Ground-state bootstrap of an anharmonic well in a magnetic field

A spinless particle of unit mass and charge moves in ℝ², with ħ = 1, in a uniform field B = 3 across the plane. H = ½(p − A)² + V, with A = ½B(−y, x) and
  V = −2x² + x⁴ + 2y² + 0.5y⁴ − 0.5xy².
Bound the ground energy E₀ on both sides.

Bounds, including those on V and trial energies, are rounded outwards (lower ones down, upper ones up). Widths, growth factors and percentages come from the printed numbers, and keep two significant digits.

Expanded,
  H = 0.5p_x² + 0.5p_y² − 1.5xp_y + 1.5yp_x + x⁴ + 0.5y⁴ − 0.5xy² − 0.875x² + 3.125y².
Means are averaged over the symmetry y → −y with complex conjugation. The equations of motion are
  i[H, x] = p_x + 1.5y
  i[H, y] = p_y − 1.5x
  i[H, p_x] = 1.5p_y − 4x³ + 0.5y² + 1.75x
  i[H, p_y] = −1.5p_x − 2y³ + xy − 6.25y
and stationarity gives
  O = y: ⟨p_y⟩ − 1.5⟨x⟩ = 0
  O = p_x: 1.5⟨p_y⟩ − 4⟨x³⟩ + 0.5⟨y²⟩ + 1.75⟨x⟩ = 0
  O = xy: ⟨xp_y⟩ + ⟨yp_x⟩ − 1.5⟨x²⟩ + 1.5⟨y²⟩ = 0
  O = xp_x: ⟨p_x²⟩ + 1.5⟨xp_y⟩ + 1.5⟨yp_x⟩ − 4⟨x⁴⟩ + 0.5⟨xy²⟩ + 1.75⟨x²⟩ = 0
  O = yp_y: ⟨p_y²⟩ − 1.5⟨xp_y⟩ − 1.5⟨yp_x⟩ − 2⟨y⁴⟩ + ⟨xy²⟩ − 6.25⟨y²⟩ = 0
No operator lowers the ground energy, so ⟨O†[H, O]⟩ ≥ 0:
  O = x − iy: −⟨xp_y⟩ + ⟨yp_x⟩ + 1.5⟨x²⟩ + 1.5⟨y²⟩ + 1 ≥ 0
  O = p_x + ip_y: −1.5⟨p_x²⟩ − 1.5⟨p_y²⟩ + 4⟨x³p_y⟩ − 2⟨y³p_x⟩ + ⟨xyp_x⟩ − 0.5⟨y²p_y⟩ − 1.75⟨xp_y⟩ − 6.25⟨yp_x⟩ + 6⟨x²⟩ + 3⟨y²⟩ − 0.5⟨x⟩ + 2.25 ≥ 0
  O = p_x − ip_y: 1.5⟨p_x²⟩ + 1.5⟨p_y²⟩ − 4⟨x³p_y⟩ + 2⟨y³p_x⟩ − ⟨xyp_x⟩ + 0.5⟨y²p_y⟩ + 1.75⟨xp_y⟩ + 6.25⟨yp_x⟩ + 6⟨x²⟩ + 3⟨y²⟩ − 0.5⟨x⟩ + 2.25 ≥ 0
  O = p_x − ix: −⟨p_x²⟩ + 1.5⟨xp_y⟩ − 1.5⟨yp_x⟩ − 4⟨x⁴⟩ + 0.5⟨xy²⟩ + 7.75⟨x²⟩ − 0.375 ≥ 0
  O = p_y − iy: −⟨p_y²⟩ + 1.5⟨xp_y⟩ − 1.5⟨yp_x⟩ − 2⟨y⁴⟩ + ⟨xy²⟩ − 3.25⟨y²⟩ − 0.5⟨x⟩ + 3.625 ≥ 0
Products of x and p are Weyl-ordered.

The lowest Landau level and V ≥ −1.001, which a sum of squares proves, give E₀ ≥ 0.499. With mixed moments, H equals 0.76 + v†Gv, where the positive pivots of G's Gaussian elimination show that it is a sum of squares:
  v = (p_y, ip_x, y², x², iy, x, 1), G = [0.5, −0.377, 0, 0, −1.24, −0.75, 0; −0.377, 0.5, −0.299, 0.038, 0.75, 0.731, 0.005; 0, −0.299, 0.5, 0, 0.259, −0.25, −0.076; 0, 0.038, 0, 1, −0.033, 0, −1.07; −1.24, 0.75, 0.259, −0.033, 3.277, 1.72, −0.004; −0.75, 0.731, −0.25, 0, 1.72, 1.265, 0.038; 0, 0.005, −0.076, −1.07, −0.004, 0.038, 1.211], pivots ≈ 0.50, 0.22, 0.086, 0.96, 0.043, 0.0076, 0.055
So E₀ ≥ 0.76.

By themselves, squares O†O with O above weight 2 add nothing, since their leading terms can't cancel. They count in the rows that impose both ⟨O†O⟩ ≥ 0 and ⟨O†[H, O]⟩ ≥ 0. The weights are 1 for x and y and 2 for each momentum. The table has the least and greatest ⟨H⟩ that the constraints allow, for all O up to a weight, from exactly checked semidefinite duals. The width between them is relative to E₀ − min V ≈ 2.53.

constraints | free moments | lower | upper | width | seconds
squares only | 16 | 0.85 | none | — | 0.02
both, weight 2 | 13 | 0.85 | 1.77 | 0.36 | 0.04
both, weight 3 | 27 | 1.490 | 1.71 | 0.087 | 0.1
both, weight 4 | 43 | 1.53085 | 1.561 | 0.012 | 0.5
both, weight 5 | 70 | 1.5312667 | 1.531313 | 1.8×10⁻⁵ | 3
both, weight 6 | 99 | 1.53127119 | 1.53127123 | 1.6×10⁻⁸ | 13

A trial state with 46 oscillator states a mode gives E₀ ≤ 1.53127122. With constraints left out at weight 4, each bound's distance from the opposite end of the best interval, [1.53127119, 1.53127122], grows by the factor in brackets:

restriction | lower | upper
momenta appear in no product | 1.41 (×290) | 1.76 (×7.7)
no product of two momenta | 1.5276 (×8.7) | 1.622 (×3.1)
no O above weight 2 mixes variables | 1.5240 (×17) | 1.64 (×3.7)
⟨O†[H, O]⟩ ≥ 0 only to weight 3, stationarity kept | 1.493 (×91) | 1.71 (×6.0)
⟨O†O⟩ only to weight 3 | 1.516 (×36) | 1.64 (×3.7)

With ⟨H⟩ at most the trial state's energy, the constraints bound other means, beside uncertified values.

mean of | certified at weight 4 | an optimum with squares only
L = xp_y − yp_x | [0.422, 0.435] | 0.98
x² + y² | [0.7416, 0.7481] | 1.17
x | [0.239, 0.264] | 0.0093
x² − y² | [0.4115, 0.4176] | 0.87
(x² + y²)² | [0.985, 0.998] | 1.38

The trial states (x + iy)ᵐ exp(−(x² + y²)/4v) have energies
  m = 0: 0.25/v + 2.25v + 4.5v² ≤ 1.841 at v = 0.24
  m = 1: 0.5/v − 1.5 + 4.5v + 13.5v² ≤ 2.417 at v = 0.22
At B = 0, weight 4 and a trial state put the ground energy in [0.93764, 0.93807], so the diamagnetic shift is in [0.593201, 0.593632]. Keeping the zero-field state adds B²⟨x² + y²⟩/8 ≈ 0.913, which is 54% above the shift's upper bound. In other fields, at weight 4:

B | E₀ | ⟨xp_y − yp_x⟩
1.5 | [1.102, 1.136] | [0.154, 0.199]
4.5 | [2.096, 2.147] | [0.84, 1.10]
6 | [2.714, 2.806] | [1.29, 1.84]